Temple's bound as a function of the coupling for a quadratic-plus-quartic potential in two dimensions

(a) A particle in two dimensions has H = −∇² + V with V = 9r² + gP and P = r⁴ − 4r² (ħ²/2m = 1). E₀ is its lowest energy. Enclose E₀ by explicit functions of a small g ≥ 0.
(b) E₀ is its lowest energy with angular momentum ℓ = 1. The rest is as in (a).

Bounds are rounded outwards (lower ones down, upper ones up). Percentage gaps come from the rounded numbers as printed.

(a) The ground state has no node, so work among radial states. Here ∇²ψ = ψ″ + ψ′/r, with weight r.

At g = 0, φ = e^(−3r²/2) has energy 6 and the next level is 18. As
  P + 4 = r⁴ − 4r² + 4 = (r² − 2)² ≥ 0
the next level stays at or above 18 − 4g. Averaging over the normalized φ², ⟨rⁿ⁺²⟩/⟨rⁿ⟩ = (n + 2)/6, so ⟨r²⟩ = 1/3, ⟨r⁴⟩ = 2/9, ⟨r⁶⟩ = 2/9, ⟨r⁸⟩ = 8/27, ⟨r¹⁰⟩ = 40/81, ⟨r¹²⟩ = 80/81, ⟨r¹⁴⟩ = 560/243 and ⟨r¹⁶⟩ = 4480/729. Then
  ⟨P⟩ = ⟨r⁴ − 4r²⟩ = 2/9 − 4/3 = −10/9
  ⟨P²⟩ = ⟨r⁸ − 8r⁶ + 16r⁴⟩ = 8/27 − 16/9 + 32/9 = 56/27
so for g < 54/13, Temple's inequality puts E₀ between η = 6 − 10g/9 and η − (68/81)g²/(12 − 26g/9).

The state ψ = (1 + gh)φ with h = −r⁴/24 + 5r²/18 − 1/12 has ⟨h⟩ = 0 and cancels the first order, leaving (H − η)ψ = g²Rφ with R = (P + 10/9)h = −r⁸/24 + 4r⁶/9 − 67r⁴/54 + 52r²/81 − 5/54. Here
  ⟨h²⟩ = ⟨r⁸/576 − 5r⁶/216 + 109r⁴/1296 − 5r²/108 + 1/144⟩ = 1/1944 − 5/972 + 109/5832 − 5/324 + 1/144 = 65/11664
  ⟨R⟩ = ⟨−r⁸/24 + 4r⁶/9 − 67r⁴/54 + 52r²/81 − 5/54⟩ = −1/81 + 8/81 − 67/243 + 52/243 − 5/54 = −11/162
  ⟨hR⟩ = ⟨r¹²/576 − 13r¹⁰/432 + 463r⁸/2592 − 397r⁶/972 + 3331r⁴/11664 − 77r²/972 + 5/648⟩ = 5/2916 − 65/4374 + 463/8748 − 397/4374 + 3331/52488 − 77/2916 + 5/648 = −163/26244
  ⟨R²⟩ = ⟨r¹⁶/576 − r¹⁴/27 + 65r¹²/216 − 281r¹⁰/243 + 4117r⁸/1944 − 3664r⁶/2187 + 8423r⁴/13122 − 260r²/2187 + 25/2916⟩ = 70/6561 − 560/6561 + 650/2187 − 11240/19683 + 4117/6561 − 7328/19683 + 8423/59049 − 260/6561 + 25/2916 = 4313/236196
So the squared norm is N = 1 + 65g²/11664, and the form of H − η is q = −11g²/162 − 163g³/26244. With Δ = 12 − 26g/9, Temple's inequality reads (Δq − g⁴⟨R²⟩)/(ΔN − q) ≤ E₀ − η ≤ q/N while ΔN > q, that is
  (−22g²/27 + 266g³/2187 − 25g⁴/78732)/(12 − 26g/9 + 131g²/972 − 173g³/17496) ≤ E₀ − η ≤ (−11g²/162 − 163g³/26244)/(1 + 65g²/11664)
Both sides start with the second-order term −11g²/162.

At three couplings, the last bounds on E₀ and their gap as a share of the second-order term are
g | lower | upper | numerical (uncertified) | size of that term | gap
1/2 | 5.426639 | 5.426718 | 5.426661 | 0.0170 | 0.46%
1 | 4.81380 | 4.81519 | 4.81427 | 0.0679 | 2.0%
2 | 3.4348 | 3.4635 | 3.4484 | 0.272 | 11%

(b) Writing ψ = re^(iθ)f(r) makes f a radial function in 4 dimensions, with ∇²f = f″ + 3f′/r and weight r³.

At g = 0, φ = e^(−3r²/2) has energy 12 and the next level is 24. As
  P + 4 = r⁴ − 4r² + 4 = (r² − 2)² ≥ 0
the next level stays at or above 24 − 4g. Averaging over the normalized φ², ⟨rⁿ⁺²⟩/⟨rⁿ⟩ = (n + 4)/6, so ⟨r²⟩ = 2/3, ⟨r⁴⟩ = 2/3, ⟨r⁶⟩ = 8/9, ⟨r⁸⟩ = 40/27, ⟨r¹⁰⟩ = 80/27, ⟨r¹²⟩ = 560/81, ⟨r¹⁴⟩ = 4480/243 and ⟨r¹⁶⟩ = 4480/81. Then
  ⟨P⟩ = ⟨r⁴ − 4r²⟩ = 2/3 − 8/3 = −2
  ⟨P²⟩ = ⟨r⁸ − 8r⁶ + 16r⁴⟩ = 40/27 − 64/9 + 32/3 = 136/27
so for g < 6, Temple's inequality puts E₀ between η = 12 − 2g and η − (28/27)g²/(12 − 2g).

The state f = (1 + gh)φ with h = −r⁴/24 + r²/4 − 5/36 has ⟨h⟩ = 0 and cancels the first order, leaving (H − η)f = g²Rφ with R = (P + 2)h = −r⁸/24 + 5r⁶/12 − 11r⁴/9 + 19r²/18 − 5/18. Here
  ⟨h²⟩ = ⟨r⁸/576 − r⁶/48 + 2r⁴/27 − 5r²/72 + 25/1296⟩ = 5/1944 − 1/54 + 4/81 − 5/108 + 25/1296 = 25/3888
  ⟨R⟩ = ⟨−r⁸/24 + 5r⁶/12 − 11r⁴/9 + 19r²/18 − 5/18⟩ = −5/81 + 10/27 − 22/27 + 19/27 − 5/18 = −13/162
  ⟨hR⟩ = ⟨r¹²/576 − r¹⁰/36 + 139r⁸/864 − 11r⁶/27 + 577r⁴/1296 − 35r²/162 + 25/648⟩ = 35/2916 − 20/243 + 695/2916 − 88/243 + 577/1944 − 35/243 + 25/648 = −2/729
  ⟨R²⟩ = ⟨r¹⁶/576 − 5r¹⁴/144 + 119r¹²/432 − 239r¹⁰/216 + 1553r⁸/648 − 911r⁶/324 + 581r⁴/324 − 95r²/162 + 25/324⟩ = 70/729 − 1400/2187 + 4165/2187 − 2390/729 + 7765/2187 − 1822/729 + 581/486 − 95/243 + 25/324 = 43/2916
So the squared norm is N = 1 + 25g²/3888, and the form of H − η is q = −13g²/162 − 2g³/729. With Δ = 12 − 2g, Temple's inequality reads (Δq − g⁴⟨R²⟩)/(ΔN − q) ≤ E₀ − η ≤ q/N while ΔN > q, that is
  (−26g²/27 + 31g³/243 − g⁴/108)/(12 − 2g + 17g²/108 − 59g³/5832) ≤ E₀ − η ≤ (−13g²/162 − 2g³/729)/(1 + 25g²/3888)
Both sides start with the second-order term −13g²/162.

At three couplings, the last bounds on E₀ and their gap as a share of the second-order term are
g | lower | upper | numerical (uncertified) | size of that term | gap
1/2 | 10.979582 | 10.979629 | 10.979606 | 0.0201 | 0.23%
3/2 | 8.8086 | 8.8129 | 8.8112 | 0.181 | 2.4%
3 | 5.163 | 5.248 | 5.224 | 0.722 | 12%